Ground-state energy of soft matter in 3 dimensions with the dome-shaped repulsion max(0, 1 − (r/2.2)²)²

Identical classical particles lie in 3 dimensions at mean density 1, with the pair energy v(r) = max(0, 1 − (r/2.2)²)². They may coincide. Bound e₀, the infimum of the energy per particle e over all periodic configurations, with any cell and any number of particles in it.

Bounds are rounded outwards (lower ones down, upper ones up). Unless stated otherwise, gaps come from the printed bounds, and shares of the gap are rounded so that they add up.

Poisson summation gives, for any smooth and rapidly falling radial h,
e = [ĥ(0) − h(0)]/2 + ½ Σ n (v − h)(r) + ½ Σ m ĥ(k),
where n is the mean number of partners at distance r, m ≥ 0 is the Bragg intensity at |k| > 0 (1 for each reciprocal vector of a lattice), and transforms use exp(−2πik·x). The first term is Cohn and Kumar's bound if h ≤ v and ĥ ≥ 0. Numerically v̂(0) = 10.1948, and v̂ dips to −0.22 at k = 0.59, so h = v isn't allowed. The bcc crystal has its first Bragg shell at 1.122, and putting that at the dip would take (1.122/0.59)³ = 6.9 particles per site.

The best trial crystal from a wider scan, and four of its rivals, with each pair on a site costing v(0) = 1. Both v and e use the unrounded r, and e covers all shells, with the tail bounded.
crystal | per site | first three r (n) on other sites | v(r) | e, at most
fcc | 7 | 2.147 (84), 3.037 (42), 3.719 (168) | 0.00225, 0, 0 | 3.095
ideal hcp | 7 | 2.147 (84), 3.037 (42), 3.506 (14) | 0.00225, 0, 0 | 3.095
fcc | 6 | 2.04 (72), 2.884 (36), 3.533 (144) | 0.0197, 0, 0 | 3.211
ideal hcp | 6 | 2.04 (72), 2.884 (36), 3.331 (12) | 0.0197, 0, 0 | 3.211
bcc | 7 | 2.087 (56), 2.41 (42), 3.408 (84) | 0.00998, 0, 0 | 3.280
Thick alternating slabs of two crystals do better: fcc with 7 per site (volume 0.98 per particle, e ≤ 3.1521) and fcc with 6 per site (volume 1.1 per particle, e ≤ 2.7545). The lever rule gives them 5/6 and 1/6 of the particles, so e₀ ≤ 3.086.

A certificate of degree 3. With x = 0.3πr² and y = πk²/0.3, the transform takes x, x², x³ times e⁻ˣ to 1.5 − y, 3.75 − 5y + y², 13.125 − 26.25y + 10.5y² − y³ times 0.3^(−3/2) e⁻ʸ. So
h = (0.998 + 0.0827x + 0.198x² − 0.0602x³) e⁻ˣ has
ĥ = 0.3^(−3/2) (1.074425 + 0.50755y − 0.4341y² + 0.0602y³) e⁻ʸ.
Interval arithmetic proves h ≤ v and ĥ ≥ 0. It's nearly tight at r = 0 (v = 1.000, h = 0.9980), r = 2.14 (v = 0.002895, h = 0.002711) and k = 0.63 (ĥ = 0.00069). With ĥ(0) = 6.5387 it gives e₀ ≥ 2.77.

Higher degrees, verified in the same way, with the best of five widths. Gaps are relative to the correlation energy, 2.011, by which the upper bound undercuts the 5.097 of uncorrelated particles. The shells (uncertified) are the first with a weight over 0.001 in the relaxed optimum, the cheapest n, m ≥ 0 that obey Poisson's formula to that degree. No configuration need have them.
degree | x/πr² | r (n) | k (m) | lower bound | gap | seconds (for that width)
3 | 0.3 | 0 (5.3), 2.138 (92.1) | 0.627 (14.6) | 2.789 | 15% | 0.03
7 | 0.3 | 0 (5.47), 2.131 (87.6), 3.578 (219) | 0.614 (13.5), 1.03 (33.8) | 2.901 | 9.2% | 0.06
15 | 0.3 | 0 (5.49), 2.13 (87), 3.492 (164) | 0.612 (13.4), 1.004 (25.3) | 2.914 | 8.6% | 0.07
27 | 0.3 | 0 (5.49), 2.13 (87), 3.49 (161) | 0.612 (13.4), 1.003 (24.9) | 2.915 | 8.5% | 0.1
41 | 0.6 | 0 (5.49), 2.13 (86.9), 3.489 (161) | 0.612 (13.4), 1.003 (24.9) | 2.915 | 8.5% | 0.3
So 2.915 ≤ e₀ ≤ 3.086.

The gap, from unrounded values, shell by shell in the best trial state (within a slab, m is multiplied by its density):
crystal, per site | shell | n or m | share of gap
fcc, 7 | r = 0 | 6 | under 0.1%
fcc, 7 | r = 2.133 | 84 | 0.1%
fcc, 7 | k = 0.574 | 8.16 | 30.6%
fcc, 7 | k = 0.663 | 6.12 | 18.3%
fcc, 6 | r = 0 | 5 | under 0.1%
fcc, 6 | r = 2.105 | 72 | 1.0%
fcc, 6 | k = 0.582 | 7.27 | 3.3%
fcc, 6 | k = 0.672 | 5.45 | 4.1%
The density difference between the slabs, which is intensity near k = 0, supplies 3.7%. Farther shells supply 38.9%.

The last h also proves e₀ ≥ 3.415ρ − 0.5 at every density ρ. If no two particles are closer than r₀, h ≤ v is only needed beyond it, and degree 41 gives e ≥ 2.925 for r₀ = 0.1, e ≥ 3.050 for r₀ = 0.2 and e ≥ 3.262 for r₀ = 0.3. So no configuration that keeps all particles 0.3 apart can reach e₀.